Sum-rule bounds on the Van Vleck susceptibility of HPCl⁻

HPCl⁻ lies in the yz plane, with z pointing from P to Cl and H on the +y side. It has P–H = 1.45 Å, P–Cl = 2.25 Å and ∠HPCl = 93°. Ĥ is the Coulomb Hamiltonian of 8 electrons (26 more are frozen) in 8 orbitals: 3a″² 12a′² 13a′² 4a″² of Hartree–Fock (RHF) in aug-cc-pVDZ, and the 4 virtual combinations spanning their coupled response to a magnetic field along z. Its rounded integrals define a finite-basis problem, not the continuum one. Energies are in Eh, with totals counted from E(RHF) = −800.846 Eh. The Fock levels are 3a″ −0.261 (94% on Cl), 12a′ −0.259 (85% on Cl), 13a′ −0.193 (51% on P), 4a″ −0.071 (92% on P), v₁ 0.303, v₂ 0.547, v₃ 0.555 and v₄ 0.724. Percentages are uncertified weights of orbitals on atoms and, below, of vectors in excitations i → a of the RHF determinant (only the largest are listed).

ψ is the lowest of 900 ¹A′ states (in Cs). An excited state n, at ω above it, has strength s = |⟨n|L_z|ψ⟩|², with the electrons' angular momentum taken about the centre of nuclear charge. Bound ξ_zz = ½Σs/ω in atomic units, from the sums m_k = Σsωᵏ, which are expectation values in ψ, and a sharp floor under ω. Bounds are rounded outwards. Widths are taken from the printed bounds; other table entries, intermediate steps and diagnostics use unrounded values.

L_z takes ψ into 864 excited ¹A″ states, as 65% 13a′ → v₂, 24% 4a″ → v₁ and 5.3% 4a″ → v₃. The lowest (97% 4a″ → v₁) has ω ≥ Δ = 0.141. Both ψ and Δ come from an untimed diagonalization, and are then verified. The sums are m₀ = 0.749725, m₁ = 0.311021, m₂ = 0.156674 and m₃ = 0.0882299. Putting every ω at Δ gives Unsöld's ξ_zz ≤ ½m₀/Δ = 0.37486/0.141 ≈ 2.66. The mean is a₁ = m₁/m₀ = 0.41485, so by convexity ξ_zz ≥ 0.37486/0.41485 ≈ 0.903. With the variance b₁² = m₂/m₀ − a₁² ≈ 0.03688, the worst case is a 2×2 matrix with elements a₁, b₁ and a* that has one level at Δ. That needs a* = 0.141 + 0.03688/(0.41485 − 0.141) ≈ 0.2757, so ξ_zz ≤ 0.37486/(0.41485 − 0.03688/0.2757) ≈ 1.334. From m₃ the true element is a₂ ≈ 0.4255, and 0.37486/(0.41485 − 0.03688/0.4255) ≈ 1.14 is a lower bound again. In general the sums through m_2k fix k Lanczos steps, and ξ_zz = ½m₀/(a₁ − b₁²/(a₂ − b₂²/…)). As the derivatives of 1/ω alternate in sign, this is too low when cut off after a_k (Gauss), and too high when closed by the a* that puts a pole at Δ (Radau):
k | a_k | b_k | a* | ξ_zz ≥ | ≤ | width/middle
1 | 0.4148 | 0.1920 | 0.2757 | 0.903 | 1.334 | 39%
2 | 0.4255 | 0.3605 | 1.008 | 1.14 | 1.30 | 13%
3 | 1.123 | 0.3265 | 1.075 | 1.267 | 1.287 | 1.6%
4 | 1.476 | 0.6153 | 1.083 | 1.2809 | 1.2858 | 0.38%
5 | 1.659 | 0.6667 | 0.9137 | 1.2837 | 1.2854 | 0.13%
6 | 1.687 | 0.8472 | 1.070 | 1.28443 | 1.28509 | 0.051%
7 | 1.943 | 0.8483 | 0.9651 | 1.28468 | 1.28496 | 0.022%

The 7 steps take 7 ms. At k = 2, Gauss puts the rounded strengths 0.3853 at 0.228 and 0.3645 at 0.612, and Radau 0.2215 at 0.141, 0.5190 at 0.518 and 0.0092 at 1.190. The uncertified spectrum's main lines are 0.219 at 0.142 (97% 4a″ → v₁), 0.0289 at 0.408 (82% 4a″ → v₃) and 0.446 at 0.516 (92% 13a′ → v₂). Radau's pole at Δ gives 61% of its bound, and the real level 60% of ξ_zz. The upper side has 3.7% of the unrounded slack.

For comparison, coupled Hartree–Fock with all electrons and all of aug-cc-pVDZ gives ξ_zz = 1.99 (uncertified).

Changing P–Cl from 2.25 Å, with new orbitals:
P–Cl | Δ | m₀ | a₁ | b₁ | ξ_zz at k = 1 | at k = 7
2.00 Å | 0.139 | 0.9251 | 0.4393 | 0.234 | [1.05, 1.72] | [1.54765, 1.54850]
2.60 Å | 0.103 | 0.4473 | 0.4151 | 0.236 | [0.538, 1.029] | [0.97661, 0.97706]

So ξ_zz falls at each step from 2.00 Å to 2.60 Å.